The band edge of a layered potential

(a) A particle on the line has H = −d²/dx² + V (ħ²/2m = 1). V is periodic, and each period has layers of widths w = (1, 1/2, 1/2, 1/2, 1) and heights h = (0, 4, 8, 2, 1). Enclose the bottom E₀ of the spectrum.
(b) As in (a), with h = (0, 6, 8, 2, 1).
(c) As in (a), with h = (0, 10, 8, 2, 1).

Bounds are rounded outwards (lower ones down, upper ones up), the free gap is rounded down, and the rank-one test's sum is rounded up. Percentages come from the rounded numbers as printed.

(a) The bottom belongs to a periodic function, and H ≥ V + W′ − W² for any W. The mean of V is μ = (2 + 4 + 1 + 1)/(7/2) = 16/7, an upper bound. With W′ = μ − V, W passes the interfaces at 0, 16/7, 10/7, −10/7, −9/7, 0 plus a constant, so centring it gives E₀ ≥ 16/7 − (13/7)² = −57/49 > −1.164, no better than min V.

On one period −d²/dx² ≥ Δ(1 − |1⟩⟨1|), with Δ ≤ 4π²/(Σw)², the free gap, and |1⟩ the normalized constant. By Cauchy–Schwarz, H ≥ E if E < Δ and Σw/(h + Δ − E) ≤ Σw/Δ. Here 16π²/49 > 16/5 = Δ, and E = 6/5 passes the rank-one test: 1/2 + 1/12 + 1/20 + 1/8 + 1/3 ≤ 1.0917 ≤ 35/32. So E₀ ≥ 6/5 = 1.2.

For an upper bound let g be periodic with mean zero and g″ = V − μ, so that ∫Vg = −∫g′². At depth t in each layer, the first-order correction is
  g = 45/56 + 3t/14 − 8t²/7: ∫g′² = 109/84, ∫g² = 5641/15680
  g = −1/8 − 29t/14 + 6t²/7: ∫g′² = 541/392, ∫g² = 18017/94080
  g = −53/56 − 17t/14 + 20t²/7: ∫g′² = 61/168, ∫g² = 3223/6272
  g = −47/56 + 23t/14 − t²/7: ∫g′² = 1453/1176, ∫g² = 3849/31360
  g = −3/56 + 3t/2 − 9t²/14: ∫g′² = 171/196, ∫g² = 663/2240
In all ∫g′² = 865/168, ∫g² = 2849/1920 and ∫(V − μ)g² = 227/112. So 1 + (2/3)g gives E₀ ≤ 16/7 + (−865/189 + 227/252)/(7/2 + 2849/4320) = 25192/17969 < 1.402.

So 1.200 ≤ E₀ ≤ 1.402, a gap of 22% of the depth below V's mean (0.915). Numerically (uncertified) E₀ ≈ 1.3709. On the same scale the lower bounds −1.164 and 1.200 miss it by 277% and 19%, and the upper bounds 2.286 and 1.402 by 100% and 3.4%.

(b) The mean of V is μ = (3 + 4 + 1 + 1)/(7/2) = 18/7, an upper bound. With W′ = μ − V, W passes the interfaces at 0, 18/7, 6/7, −13/7, −11/7, 0 plus a constant, so centring it gives E₀ ≥ 18/7 − (31/14)² = −457/196 > −2.332, no better than min V.

Here 16π²/49 > 16/5 = Δ, and E = 5/4 passes the rank-one test: 20/39 + 10/159 + 10/199 + 10/79 + 20/59 ≤ 1.0916 ≤ 35/32. So E₀ ≥ 5/4 = 1.25.

At depth t in each layer, the first-order correction is
  g = 51/56 + t/14 − 9t²/7: ∫g′² = 397/196, ∫g² = 18827/47040
  g = −17/56 − 5t/2 + 12t²/7: ∫g′² = 577/392, ∫g² = 31733/94080
  g = −9/8 − 11t/14 + 19t²/7: ∫g′² = 79/168, ∫g² = 56867/94080
  g = −47/56 + 27t/14 − 2t²/7: ∫g′² = 1879/1176, ∫g² = 9953/94080
  g = 3/56 + 23t/14 − 11t²/14: ∫g′² = 79/84, ∫g² = 20723/47040
In all ∫g′² = 1093/168, ∫g² = 25379/13440 and ∫(V − μ)g² = 10411/3920. So 1 + (1/2)g gives E₀ ≤ 18/7 + (−1093/224 + 10411/15680)/(7/2 + 25379/53760) < 1.511.

So 1.250 ≤ E₀ ≤ 1.511, a gap of 24% of the depth below V's mean (1.11). Numerically (uncertified) E₀ ≈ 1.4646. On the same scale the lower bounds −2.332 and 1.250 miss it by 342% and 19%, and the upper bounds 2.572 and 1.511 by 100% and 4.2%.

(c) The mean of V is μ = (5 + 4 + 1 + 1)/(7/2) = 22/7, an upper bound. With W′ = μ − V, W passes the interfaces at 0, 22/7, −2/7, −19/7, −15/7, 0 plus a constant, so centring it gives E₀ ≥ 22/7 − (41/14)² = −1065/196 > −5.44, no better than min V.

Here 16π²/49 > 16/5 = Δ, and E = 5/4 passes the rank-one test: 20/39 + 10/239 + 10/199 + 10/79 + 20/59 ≤ 1.071 ≤ 35/32. So E₀ ≥ 5/4 = 1.25.

At depth t in each layer, the first-order correction is
  g = 9/8 − 3t/14 − 11t²/7: ∫g′² = 337/84, ∫g² = 8209/15680
  g = −37/56 − 47t/14 + 24t²/7: ∫g′² = 103/56, ∫g² = 72197/94080
  g = −83/56 + t/14 + 17t²/7: ∫g′² = 1261/1176, ∫g² = 25541/31360
  g = −47/56 + 5t/2 − 4t²/7: ∫g′² = 2899/1176, ∫g² = 2679/31360
  g = 15/56 + 27t/14 − 15t²/14: ∫g′² = 219/196, ∫g² = 2613/3136
In all ∫g′² = 1765/168, ∫g² = 40643/13440 and ∫(V − μ)g² = 22303/3920. So 1 + (1/2)g gives E₀ ≤ 22/7 + (−1765/224 + 22303/15680)/(7/2 + 40643/53760) < 1.63.

So 1.25 ≤ E₀ ≤ 1.63, a gap of 24% of the depth below V's mean (1.56). Numerically (uncertified) E₀ ≈ 1.585. On the same scale the lower bounds −5.44 and 1.25 miss it by 450% and 21%, and the upper bounds 3.15 and 1.63 by 100% and 2.9%.